Weighted Anderson clusters for a spin-½ Heisenberg strip with four sites and three triangles per cell

Each cell n ∈ ℤ has spins aₙ, bₙ, cₙ and dₙ of length ½ (ħ = 1), and

H = Σₙ [aₙ·bₙ + dₙ·aₙ₊₁ + aₙ·cₙ + cₙ·aₙ₊₁ + 0.5 (bₙ·cₙ + cₙ·dₙ) + bₙ·dₙ].

Bound the ground-state energy per cell, e, by sharing each coupling among its copies in a finite cluster, equally and then optimally.

Gaps come from the printed, rounded bounds.

If the translates of K add up to H, then e is at least K's lowest level. All bounds are verified and rounded outwards. On the consecutive sites a₁, b₁, c₁, d₁, a₂ (written a₁…a₂), equal shares give

K = a₁·b₁ + d₁·a₂ + a₁·c₁ + c₁·a₂ + (1/2) (b₁·c₁ + c₁·d₁) + b₁·d₁.

The sectors of K begin at −(4 + √13)/4 ≈ −1.9014 for total spin ½ (5 multiplets), −0.5 for 3/2 (4) and 1.5 for 5/2 (1). So e ≥ −1.902.

On a₁…c₂, equal shares give

K = (1/2) (a₁·b₁ + a₂·b₂ + a₁·c₁ + a₂·c₂ + c₁·d₁) + d₁·a₂ + c₁·a₂ + (1/4) (b₁·c₁ + b₂·c₂) + b₁·d₁.

The sectors of K begin at −1.880 for total spin ½ (14 multiplets), −1.670 for 3/2 (14), −0.593 for 5/2 (6) and 1.5 for 7/2 (1). So e ≥ −1.880.

The lowest multiplet has ⟨a₁·b₁⟩ = −0.08 and ⟨a₂·b₂⟩ = −0.40; ⟨a₁·c₁⟩ = −0.58 and ⟨a₂·c₂⟩ = −0.40; ⟨b₁·c₁⟩ = 0.02 and ⟨b₂·c₂⟩ = 0.25. To first order, moving part of a positive coupling to a copy with a higher mean raises the level, though the joint optimum need not follow this for every copy. Optimizing and rounding gives

K = 0.48 a₁·b₁ + 0.52 a₂·b₂ + d₁·a₂ + 0.12 a₁·c₁ + 0.88 a₂·c₂ + c₁·a₂ + 0.26 b₁·c₁ + 0.24 b₂·c₂ + 0.5 c₁·d₁ + b₁·d₁.

The sectors of K begin at −1.8654 for total spin ½, −1.862 for 3/2, −0.758 for 5/2 and 1.5 for 7/2. So e ≥ −1.866. This cluster's −1.865 in the table below uses the shares before rounding.

Matrix-product states of bond dimension χ give e ≤ −1.400 (χ = 2), −1.748 (χ = 4), −1.778 (χ = 8), −1.780 (χ = 16) and −1.781 (χ = 32 to 48). For 14 of the 33 clusters tried, picked by their results, the table has the lower bound with equal shares, that level's total spin, and the bound with optimized shares. A gap is the distance to −1.781 as a fraction of |e| ≈ 1.781.

cluster | spins | states | equal shares | total spin | gap | optimized | gap | time
a₁…a₂ | 5 | 32 | −1.902 | ½ | 6.8% | −1.902 | 6.8% | 0.01 s
a₁…b₂ | 6 | 64 | −2.153 | 0 | 21% | −1.902 | 6.8% | 0.03 s
a₁…c₂ | 7 | 128 | −1.880 | ½ | 5.6% | −1.865 | 4.7% | 0.05 s
c₁…b₃ | 8 | 256 | −2.136 | 0 | 20% | −1.865 | 4.7% | 0.09 s
a₁…a₃ | 9 | 512 | −1.866 | ½ | 4.8% | −1.828 | 2.6% | 0.08 s
b₁…b₃ | 9 | 512 | −2.094 | ½ | 18% | −1.865 | 4.7% | 0.2 s
c₁…c₃ | 9 | 512 | −1.899 | 3/2 | 6.6% | −1.825 | 2.5% | 0.07 s
d₁…d₃ | 9 | 512 | −2.094 | ½ | 18% | −1.865 | 4.7% | 0.2 s
b₁…c₃ | 10 | 1024 | −1.926 | 1 | 8.1% | −1.825 | 2.5% | 0.3 s
a₁…c₃ | 11 | 2048 | −1.844 | ½ | 3.5% | −1.819 | 2.1% | 0.3 s
c₁…b₄ | 12 | 4096 | −1.995 | 0 | 12% | −1.819 | 2.1% | 0.7 s
c₁…c₄ | 13 | 8192 | −1.863 | 3/2 | 4.6% | −1.805 | 1.3% | 1 s
b₁…c₄ | 14 | 16384 | −1.886 | 1 | 5.9% | −1.805 | 1.3% | 4 s
c₁…d₄ | 14 | 16384 | −1.886 | 1 | 5.9% | −1.805 | 1.3% | 4 s

So −1.805 ≤ e ≤ −1.781. The lower bound comes from the row c₁…c₄, by a separate certificate that is not printed. Optimized, c₁…c₃ already beats the −1.844 of eleven spins with equal shares. The cluster b₁…b₃, which cuts a₁·b₁, a₁·c₁ on the left and a₃·c₃, b₃·c₃, b₃·d₃ on the right, leaves an optimized gap of 0.084, which is 1.9 times the 0.044 of c₁…c₃, which cuts a₁·c₁, b₁·c₁, b₁·d₁ on the left and c₃·a₄, c₃·d₃, b₃·d₃ on the right. On a₁…c₃ optimizing gains 0.025. With the rest kept equal, reweighting aₙ·bₙ, dₙ·aₙ₊₁, aₙ·cₙ, cₙ·aₙ₊₁ and bₙ·dₙ alone recovers 84% of the unrounded gain; bₙ·cₙ and cₙ·dₙ alone, 26% (separate gains need not add up).

On c₁…d₄, the rounded shares below, listed from left to right, prove e ≥ −1.806. This cluster's −1.805 in the table above uses the shares before rounding. At the optimum, some state of the lowest level gives all copies of a term one mean. The means are uncertified.

term | copies' means at equal shares | new shares | common mean at the optimum | trial state
aₙ·bₙ | −0.12, −0.14, −0.25 | 0.36, 0.53, 0.11 | −0.149 | −0.141
dₙ·aₙ₊₁ | −0.45, −0.21, −0.17 | 0.11, 0.53, 0.36 | −0.150 | −0.161
aₙ·cₙ | −0.22, −0.38, −0.54 | 0.34, 0.51, 0.15 | −0.403 | −0.316
cₙ·aₙ₊₁ | −0.45, −0.46, −0.29 | 0.15, 0.5, 0.35 | −0.401 | −0.462
bₙ·cₙ | −0.14, −0.01, 0.18 | 0.18, 0.26, 0.06 | −0.026 | −0.081
cₙ·dₙ | 0.25, 0.10, −0.01, −0.24 | 0.05, 0.27, 0.17, 0.01 | −0.026 | 0.024
bₙ·dₙ | −0.67, −0.68, −0.67 | 0.5, 0.49, 0.01 | −0.676 | −0.674

Periodic rings have the uncertified energies per cell −1.8562 for 2 cells (below [−1.805, −1.781]), −1.8111 for 3 (below) and −1.7974 for 4 (inside).

With coupling J on aₙ·bₙ, dₙ·aₙ₊₁, aₙ·cₙ, cₙ·aₙ₊₁ and bₙ·dₙ, the cluster a₁…c₂ has these rounded best shares. The upper bounds use χ ≤ 16.

J | equal-share bound | shares of aₙ·bₙ | aₙ·cₙ | bₙ·cₙ | e ≥ | e ≤
0.25 | −0.670 | 0, 0.25 | 0, 0.25 | 0.25, 0.25 | −0.5625 | −0.562499
0.5 | −1.012 | 0.15, 0.35 | 0.1, 0.4 | 0.35, 0.15 | −0.954 | −0.912
1.5 | −2.842 | 0.8, 0.7 | 0.25, 1.25 | 0.2, 0.3 | −2.787 | −2.658
2 | −3.807 | 1.1, 0.9 | 0.35, 1.65 | 0.1, 0.4 | −3.710 | −3.538